Rydberg blockade on a 7-site fragment of the face-centred cubic lattice, at detuning Δ = 1

Among 7 atoms, the blockaded pairs are 1–2, 2–3, 2–4, 2–5, 2–6, 3–4, 3–5, 3–7, 4–6, 4–7, 5–6, 5–7, 6–7. No such pair may be doubly excited. In units of half the Rabi frequency, H = −Σ σˣᵢ − Δk on the allowed configurations, where k counts excited atoms and Δ = 1. Bound the lowest energy E₀.

Bounds, including those on Hψ/ψ, ⟨k⟩ and the cliques' levels, are rounded outwards (lower ones down, upper ones up). Widths come from the printed bounds.

Keeping the blockade only inside the cliques {1}, {2,3,5}, {4,6,7} enlarges the space, which can only lower the energy. Each clique is then a superatom whose drive grows as √size, with lowest level −(1 + √(1 + 4×3))/2 > −2.303 and −(1 + √(1 + 4×1))/2 > −1.619, so E₀ ≥ −2×2.303 − 1.619 = −6.225.

Off-diagonal elements are ≤ 0, so E₀ ≥ min Hψ/ψ for any ψ > 0 (Barta). The N(k) configurations with k excitations leave at most F(k) atoms free to be excited. Take ψ = 0.86ᵏ. Then Hψ/ψ (last column) is lowest for an excited set that leaves the most free:
k | N | such a set | its free atoms | F | −k/0.86 − k − 0.86F ≥
0 | 1 | {} | {1…7} | 7 | −6.02
1 | 7 | {1} | {3…7} | 5 | −6.47
2 | 8 | {1,3} | {6} | 1 | −5.19
3 | 2 | {1,3,6} | {} | 0 | −6.49
So this ψ gives E₀ ≥ −6.49. From above, ψ = 1.2ᵏ weights the rows by N×1.44ᵏ ≈ 1, 10.1, 16.6, 5.97. The unrounded weights give ⟨k⟩ ≥ 1.818, so E₀ ≤ −(1 + 2/1.2)⟨k⟩ ≤ −4.84.

Now let ψ be any function of k. Barta gives E₀ ≥ −5.83 if every ratio r(k) = ψ(k+1)/ψ(k) has F(k)r(k) ≤ 5.83 − k − k/r(k−1). Rounding each down:
  r(0) = 5.83/7 → 0.832
  r(1) = (5.83 − 1 − 1/0.832)/5 → 0.725
  r(2) = (5.83 − 2 − 2/0.725)/1 → 1.071
and finally 5.83 − 3 − 3/1.071 ≈ 0.029 ≥ 0. This is a tridiagonal eigenproblem with squared off-diagonals (k+1)F(k) = 7, 10, 3. Rayleigh's upper bound replaces F(k) by its mean (k+1)N(k+1)/N(k), giving 7, 2²×8/7 ≈ 4.57, 3²×2/8 ≈ 2.25.

Or each excited atom brings its own factor:
atoms | neighbours | factor | true occupation ≈
1 | 1: {2} | 1.29 | 0.70
3, 4, 5, 6 | 3: {2,4,5,7} | 0.91 | 0.28
7 | 7: {3,4,5,6} | 0.5 | 0.03
2 | 2: {1,3,4,5,6} | 0.5 | 0.01
Of the 18 configurations, none is worse than the first of these three:
  {2,7} excited, none free: −2 − 2/0.5 ≥ −6.000
  {1,4,5} excited, none free: −3 − 1/1.29 − 2/0.91 ≥ −5.973
  none excited, all free: −1.29 − 2×0.5 − 4×0.91 ≥ −5.930
So E₀ ≥ −6.000, against −6.49 with one factor.

Barta's and Rayleigh's bounds, each optimized separately, with parameters counted after symmetry and widths relative to the 2.191127 that driving provably gains below −3:
  ψ(k), from the two tridiagonal eigenvalues (3 parameters): [−5.8237, −4.9526], 40%
  a factor per excited atom (4 parameters): [−5.9606, −5.1181], 38%
  × a function of k (6 parameters): [−5.6801, −5.1553], 24%
  × a factor per free atom (9 parameters): [−5.191129, −5.191127], <0.001%
  eigenvector (all 18 configurations): [−5.191128, −5.191127]

Eigenvectors also give E₀ ≥ −4.7453 at Δ = 0.75 and −5.681 at 1.25. By concavity in Δ, the ground state's ⟨k⟩ lies between 4(5.191127 − 4.7453) = 1.783308 and 4(5.681 − 5.191127) = 1.959492.